Saturation field of competing exchange on a modulated diamond lattice, J = (0.6, 1, −1, 0.8)

Spins 1/2 sit on an infinite diamond lattice with a periodic pattern of couplings. Its 3D cell has eight sites (A1, A2, B1 to B4, C1, C2), and C2(0,0,1) is C2 shifted by (0,0,1) cells. Each cell's 16 bonds form four symmetry classes:
class 1, J₁ = 0.6: A1–B1, A1–B2, A2–B3, A2–B4 (making three-site paths)
class 2, J₂ = 1: B1–C2(0,0,1), B2–C2(1,−1,1), B3–C1, B4–C1(1,−1,0) (making three-site paths)
class 3, J₃ = −1: B1–C1, B2–C1(1,0,0), B3–C2, B4–C2(0,−1,0) (making three-site paths)
class 4, J₄ = 0.8: A1–B3(1,0,1), A1–B4(0,0,1), A2–B1(0,−1,0), A2–B2 (making three-site paths)
H = Σ J Sᵢ·Sⱼ − h Σ Sᶻᵢ counts each bond once, with ħ = 1. Bound h*, the least h at which the fully polarized state is a ground state.

Bounds are rounded outwards (lower ones down, upper ones up), and a tiny safety margin can shift even round values. Gaps come from the printed bounds.

Let p₁, p₂, p₃, p₄ average the singlet projector Π = 1/4 − S·S by class, and n average ν = 1/2 − Sᶻ. A cell's energy exceeds the polarized state's by −2.4 p₁ − 4p₂ + 4p₃ − 3.2 p₄ + 8hn. Since 0 ≤ Πᵢⱼ ≤ νᵢ + νⱼ, and the antiferromagnetic couplings sum to 2.8 at A1, 2.4 at B1 and 2 at C1, h* ≤ 2.8.

Give a magnon, or one flipped spin, the amplitudes u = 2, 2, −1, −1, −1, −1, 0, 0 on A1, A2, B1, B2, B3, B4, C1, C2 in every cell. A bond's Π is then (Δu)²/2, and by class Σ(Δu)² is 4 × 3² = 36, 4 × 1² = 4, 4 × 1² = 4 and 4 × 3² = 36. So h* ≥ (0.6 × 36 + 4 − 4 + 0.8 × 36)/(2 × 12) = 21/10 = 2.1.

A search for compact bound states of two, three or four magnons found none that beats one magnon.

Spread the coefficients of −2.4 p₁ − 4p₂ + 4p₃ − 3.2 p₄ + 8hn over a cluster to make an operator W, perhaps with added terms whose weights cancel over equivalent places. If W ≥ 0, then summing its symmetry copies shows that no state lies below the polarized one, so h* ≤ h. Here are five of 36 clusters tried with tuned weights, each the best trade-off of bound and simplicity in its size range, except III, picked as a weaker contrast:
I, a hexagon with one of its twelve neighbours: A1, B2, A2, B1(0,−1,0), C2(0,−1,1), B4(0,0,1), A1(0,−1,0)
II, a hexagon with three of its twelve neighbours: A1, B2, A2, B1(0,−1,0), C2(0,−1,1), B4(0,0,1), A1(0,−1,0), B2(−1,0,0), C2(1,−1,1)
III, C1 with its four neighbours and four further sites: C1, B1, B2(−1,0,0), B3, B4(−1,1,0), A1(−1,0,−1), A1(−1,1,−1), A1, A1(−1,0,0)
IV, a hexagon with five of its twelve neighbours and one further site: A1, B1, C1, B2(−1,0,0), C2(0,−1,1), B4(0,0,1), A1(−1,0,0), A2(0,0,1), B1(0,−1,0), B2, B3, A2
V, C1 with its four neighbours and eight further sites: C1, B1, B2(−1,0,0), B3, B4(−1,1,0), A1(−1,0,−1), A1(−1,1,−1), A1, A1(−1,0,0), A2(−1,0,0), A2(0,1,0), A2, A2(−1,1,0)
The table has the best h at which a search by Newton's method certified each, to 0.001, with the number of free weights in brackets.
cluster | sites | equal weights | tuned weights | added pair terms | added three-site terms | gap relative to 2.100 | seconds
I | 7 | 3.250 | 2.274 (7) | 2.274 (17) | 2.274 (35) | 8.3% | 1
II | 9 | 2.960 | 2.274 (11) | 2.238 (35) | not run | 6.6% | 2
III | 9 | 3.051 | 2.450 (2) | none free | none free | 17% | 2
IV | 12 | 3.607 | 2.177 (19) | 2.117 (67) | not run | 0.81% | 13
V | 13 | 2.845 | 2.450 (6) | 2.101 (28) | not run | 0.048% | 11

At h = 2.28, number the sites of I from 1 to 7 and share out these weights evenly:
Π, class 1, total −2.4: −2.4 over 1–2; 0 over 4–7
Π, class 2, total −4: −4 over 4–5
Π, class 3, total 4: 4 over 5–6
Π, class 4, total −3.2: −1.06 over 1–6; −1.07 over 2–3; −1.07 over 3–4
ν, A sites, total 4.56: 2.89 over 1; 1.66 over 3; 0.01 over 7
ν, B sites, total 9.12: 3.78 over 2; 4.67 over 4; 0.67 over 6
ν, C sites, total 4.56: 4.56 over 5
With 1 to 6 flipped spins, W's lowest levels are 0.0022, 0.012, 0.39, 1.5, 3.4, 9.8, and no other sector of flipped spins goes below the least of them. Interval Cholesky factorization proves W ≥ 0.0022 outside the polarized state, where it vanishes, so h* ≤ 2.28. The table's 2.274 comes from a separate certificate at that h, with the weights tuned to seven decimals.

The best upper bound is the table's entry for V with added pair terms, whose certificate isn't printed. So 2.100 ≤ h* ≤ 2.101. The two sides are only 0.001 apart.